Quantum Max Cut on a graph with 12 vertices and 18 edges

On 12 qubits, hᵢⱼ = (1 − SWAPᵢⱼ)/2 projects on a singlet. Bound the top eigenvalue λ of Σ hᵢⱼ over the 18 edges 1–2, 1–10, 2–3, 2–10, 2–12, 3–4, 4–5, 4–7, 5–6, 6–7, 6–8, 7–8, 7–12, 8–9, 9–10, 9–12, 10–11, 11–12.

Bounds are rounded outwards (lower ones down, upper ones up). Percentages come from the printed bounds, and the share of λ that the matching achieves is rounded down.

Any state's score bounds λ from below. A maximum cut, {1,3,5,7,8,10,12} | {2,4,6,9,11}, misses 1–10, 7–8, 7–12, and scores 15/2 as a product state. Singlets on the matching 1–2, 3–4, 5–6, 7–12, 8–9, 10–11 leave 1/4 on the other edges, and score 6 + 12/4 = 9.

From above, a star of d edges has Σh ≤ (d+1)/2, so the positive parts of 2⟨h⟩ − 1 form a fractional matching. Its dual, yᵢ + yⱼ ≥ 1 with y = 1 on {2,4,6,8,10,12} (0 elsewhere), gives λ ≤ (18 + 6)/2 = 12.

Squares of Hermitian operators are nonnegative, and expand by h² = h and {hᵢⱼ, hᵢₖ} = (hᵢⱼ + hᵢₖ − hⱼₖ)/2.
  (5 − 2(h₁,₂ + h₂,₁₂) − 3h₂,₃ − h₂,₁₀)² = 25 − 10(h₁,₂ + h₂,₁₂) − 13.5h₂,₃ − 5.5h₂,₁₀ − 3(h₁,₃ + h₃,₁₂) − (h₁,₁₀ + h₁₀,₁₂) − 2h₁,₁₂ − 1.5h₃,₁₀, weight 16
  (3 − 2(h₂,₃ + h₃,₄))² = 9 − 6(h₂,₃ + h₃,₄) − 2h₂,₄, weight 18
  (2 − (h₃,₄ + h₄,₅ + h₄,₇))² = 4 − 2(h₃,₄ + h₄,₅ + h₄,₇) − 0.5(h₃,₅ + h₃,₇ + h₅,₇), weight 108
  (4 − 2h₄,₅ − 3h₅,₆)² = 16 − 9h₄,₅ − 12h₅,₆ − 3h₄,₆, weight 12
  (6 − 4h₅,₆ − 2h₆,₇ − 3h₆,₈)² = 36 − 22h₅,₆ − 13h₆,₇ − 18h₆,₈ − 4h₅,₇ − 6h₅,₈ − 3h₇,₈, weight 8
  (5 − 2(h₄,₇ + h₆,₇ + h₇,₈ + h₇,₁₂))² = 25 − 10(h₄,₇ + h₆,₇ + h₇,₈ + h₇,₁₂) − 2(h₄,₆ + h₄,₈ + h₄,₁₂ + h₆,₈ + h₆,₁₂ + h₈,₁₂), weight 11
  (5 − 2h₆,₈ − 3(h₇,₈ + h₈,₉))² = 25 − 10h₆,₈ − 13.5(h₇,₈ + h₈,₉) − 3(h₆,₇ + h₆,₉) − 4.5h₇,₉, weight 7
  (5 − 3h₈,₉ − 2(h₉,₁₀ + h₉,₁₂))² = 25 − 15h₈,₉ − 11(h₉,₁₀ + h₉,₁₂) − 3(h₈,₁₀ + h₈,₁₂) − 2h₁₀,₁₂, weight 15
  (5 − 2(h₁,₁₀ + h₉,₁₀) − h₂,₁₀ − 3h₁₀,₁₁)² = 25 − 10(h₁,₁₀ + h₉,₁₀) − 5.5h₂,₁₀ − 13.5h₁₀,₁₁ − (h₁,₂ + h₂,₉) − 2h₁,₉ − 3(h₁,₁₁ + h₉,₁₁) − 1.5h₂,₁₁, weight 16
  (3 − 2(h₁₀,₁₁ + h₁₁,₁₂))² = 9 − 6(h₁₀,₁₁ + h₁₁,₁₂) − 2h₁₀,₁₂, weight 18
  (6 − 2(h₂,₁₂ + h₉,₁₂) − 3(h₇,₁₂ + h₁₁,₁₂))² = 36 − 12(h₂,₁₂ + h₉,₁₂) − 16.5(h₇,₁₂ + h₁₁,₁₂) − 3(h₂,₇ + h₂,₁₁ + h₇,₉ + h₉,₁₁) − 2h₂,₉ − 4.5h₇,₁₁, weight 13
  (3 − 2(h₁,₂ + h₁,₁₀ + h₂,₁₀))² = 9 − 6(h₁,₂ + h₁,₁₀ + h₂,₁₀), weight 25
  (3 − 2(h₆,₇ + h₆,₈ + h₇,₈))² = 9 − 6(h₆,₇ + h₆,₈ + h₇,₈), weight 15
The weighted sum is ≥ 0, with constant 16×25 + 18×9 + 108×4 + 12×16 + 8×36 + 11×25 + 7×25 + 15×25 + 16×25 + 18×9 + 13×36 + 25×9 + 15×9 = 3689. Dropping non-edges, each coefficient of −h should reach 324:
  1–2: 16×10 + 16×1 + 25×6 = 326
  1–10: 16×1 + 16×10 + 25×6 = 326
  2–3: 16×13.5 + 18×6 = 324
  2–10: 2×16×5.5 + 25×6 = 326
  2–12: 16×10 + 13×12 = 316, short by 8
  3–4: 18×6 + 108×2 = 324
  4–5: 108×2 + 12×9 = 324
  4–7: 108×2 + 11×10 = 326
  5–6: 12×12 + 8×22 = 320, short by 4
  6–7: 8×13 + 11×10 + 7×3 + 15×6 = 325
  6–8: 8×18 + 11×2 + 7×10 + 15×6 = 326
  7–8: 8×3 + 11×10 + 7×13.5 + 15×6 = 318.5, short by 5.5
  7–12: 11×10 + 13×16.5 = 324.5
  8–9: 7×13.5 + 15×15 = 319.5, short by 4.5
  9–10: 15×11 + 16×10 = 325
  9–12: 15×11 + 13×12 = 321, short by 3
  10–11: 16×13.5 + 18×6 = 324
  11–12: 18×6 + 13×16.5 = 322.5, short by 1.5
Since h ≤ 1, λ ≤ (3689 + 26.5)/324 < 11.4676.

Diagonalization certifies 10.3677 ≤ λ ≤ 10.3678. Measured from the lower end, the stars are 16% off and these squares 11%. At level k of a hierarchy, a semidefinite program finds the best sum of squares of degree-k polynomials in Paulis or swaps:
  Pauli level 1 (66 moments): λ ≤ 14.9579, 44% off
  swap level 1 (1551 moments, 1 s): λ ≤ 10.6999, 3.2% off
  Pauli level 2 (1551 moments, 2 s): λ ≤ 10.4928, 1.2% off

Uncertified ⟨h⟩ at swap level 1 (in brackets, the top eigenstate): 0.59 (0.72) on 1–2, 0.48 (0.44) on 1–10, 0.71 (0.70) on 2–3, 0.38 (0.26) on 2–10, 0.49 (0.32) on 2–12, 0.67 (0.67) on 3–4, 0.61 (0.56) on 4–5, 0.60 (0.54) on 4–7, 0.82 (0.88) on 5–6, 0.51 (0.47) on 6–7, 0.36 (0.20) on 6–8, 0.56 (0.67) on 7–8, 0.58 (0.57) on 7–12, 0.76 (0.69) on 8–9, 0.61 (0.62) on 9–10, 0.56 (0.63) on 9–12, 0.73 (0.73) on 10–11, 0.69 (0.70) on 11–12. The relaxation puts 17.642 on the 55 pairs within {2…12}, where a total spin ≥ 1/2 allows (11 − 1)(11 + 3)/8 = 17.5. That constraint alone gives 10.6849, closing 5% of the gap.

By the printed squares alone, the matching achieves 9/11.4676 ≥ 78.4% of λ.